Temple's bound with a proved gap for tropolone in the Hubbard model

The molecule is C₇H₆O₂, with the SMILES O=C1C=CC=CC=C1O. Its nine heavy atoms, numbered in that order, have one π orbital each, and the nine bonds are 1–2–…–9 and 2–8. The Hamiltonian is H = −t Σ hᵢⱼ + Σ εᵢnᵢ + U Σ nᵢ↑nᵢ↓, where hᵢⱼ = Σσ (c†ᵢσ cⱼσ + h.c.) hops along a bond. Here t = 1 and U = 0.5, so energies are in units of t. The site energy εᵢ is −1 on oxygen 1, −2.25 on oxygen 9, and 0 elsewhere.

With 10 π electrons and total spin 0, this finite lattice model has 5,292 multiplets, with energies E₀ ≤ E₁ ≤ …. We bound E₀ from both sides, using only products of the Hamiltonian with vectors.

Bounds are rounded outwards: lower ones (including Temple's ρ) down, and upper ones (the mean energies) up. Differences and percentages come from the printed numbers.

Temple's inequality says that a state with mean energy m and variance σ² gives E₀ ≥ m − σ²/(ρ − m), provided that m < ρ ≤ E₁. It follows from ⟨(H − E₀)(H − ρ)⟩ ≥ 0. A Ritz value for E₁ is an upper bound, so it can't serve as ρ. But the repulsion is positive, so no level Eⱼ falls as U grows, with the site energies held fixed, and at U = 0 all are known. The Hückel levels are −2.7997, −2.0205, −1.6180, −1.1384, −0.6188, 0.5448, 0.6180, 1.8112 and 1.9713. Listing their occupations from the lowest up, the free singlets begin:

level | occupations | energy
E₀ | 22222 | −16.3908
E₁ | 222211 | −15.2272
E₂ | 2222101 | −15.1540
E₃ | 222121 | −14.7076
E₄ | 2221201 | −14.6344
E₅ | 221221 | −14.2280

The free E₁ gives ρ = −15.228, but at U = 0.5 the best trial state has m = −14.8740236, which is above it. So start from E₅ ≥ −14.228 and raise U in steps, with the start and the steps planned from the numerical low spectrum up to the final U. Eⱼ ≥ x means that at most j levels lie below x, so finding i of them in a window under x leaves at most j − i below the window, there and at all larger U. Residuals verify each value to 10⁻⁴ (0.02 s in all, without the planning).

U | known | eigenvalues found below that | conclusion
0.1 | E₅ ≥ −14.228 | −14.3126, −14.3911 | E₃ ≥ −14.392
0.25 | E₃ ≥ −14.392 | −14.4047, −14.47593 | E₁ ≥ −14.477

So ρ = −14.477 is valid at U = 0.5, whereas such a chain from E₃ is estimated to end near −14.93. The trial states are Lanczos vectors grown from the free ground singlet, which has Σ⟨nᵢ↑nᵢ↓⟩ = 0.755 + 0.182 + 0.231 + 2×0.203 + 0.224 + 0.230 + 0.178 + 0.898 = 3.104, and so m ≈ −16.3908 + 0.5×3.104. The tridiagonal matrix begins with −14.84, −9.45, −9.36, −7.51, −5.82 on its diagonal and 0.41, 1.74, 2.82, 3.98 beside it. Lehmann's bound is Temple's for the vector of the same Krylov space that makes it highest. Widths are shares of the 0.0360 that m gains in all.

Lanczos steps | m ≥ E₀ | σ² | ρ − m | Temple | width | Lehmann | width
0 | −14.838 | 0.166 | 0.361 | −15.30 | 1283% | −15.30 | 1283%
1 | −14.8689 | 0.0171 | 0.3919 | −14.913 | 123% | −14.909 | 111%
2 | −14.8723 | 0.00551 | 0.3953 | −14.887 | 41% | −14.883 | 30%
3 | −14.8733 | 0.00263 | 0.3963 | −14.8800 | 19% | −14.8772 | 11%
4 | −14.8737 | 0.00108 | 0.3967 | −14.8765 | 7.8% | −14.8753 | 4.4%
6 | −14.873976 | 0.000240 | 0.396976 | −14.87459 | 1.7% | −14.87429 | 0.87%
8 | −14.874018 | 0.0000382 | 0.397018 | −14.874115 | 0.27% | −14.874072 | 0.15%
10 | −14.8740236 | 0.0000054 | 0.3970236 | −14.874038 | 0.040% | −14.874032 | 0.023%

Taking E₀ ≈ −14.8740236, after no steps the upper bound is off by 0.036 and Temple's by 0.43. The inequality allows the admixed states to sit at ρ, 0.397 above E₀, while their typical excitation energy σ²/(m − E₀) is 0.166/0.036 ≈ 4.6. The numerical E₁ ≈ −13.750 in place of ρ would narrow Temple's last bracket by a factor of 2.83. Temple's last bound is −14.874038, and Lehmann's best gives −14.874032 ≤ E₀ ≤ −14.8740236. This singlet is nondegenerate, with the next at least 0.3970236 higher.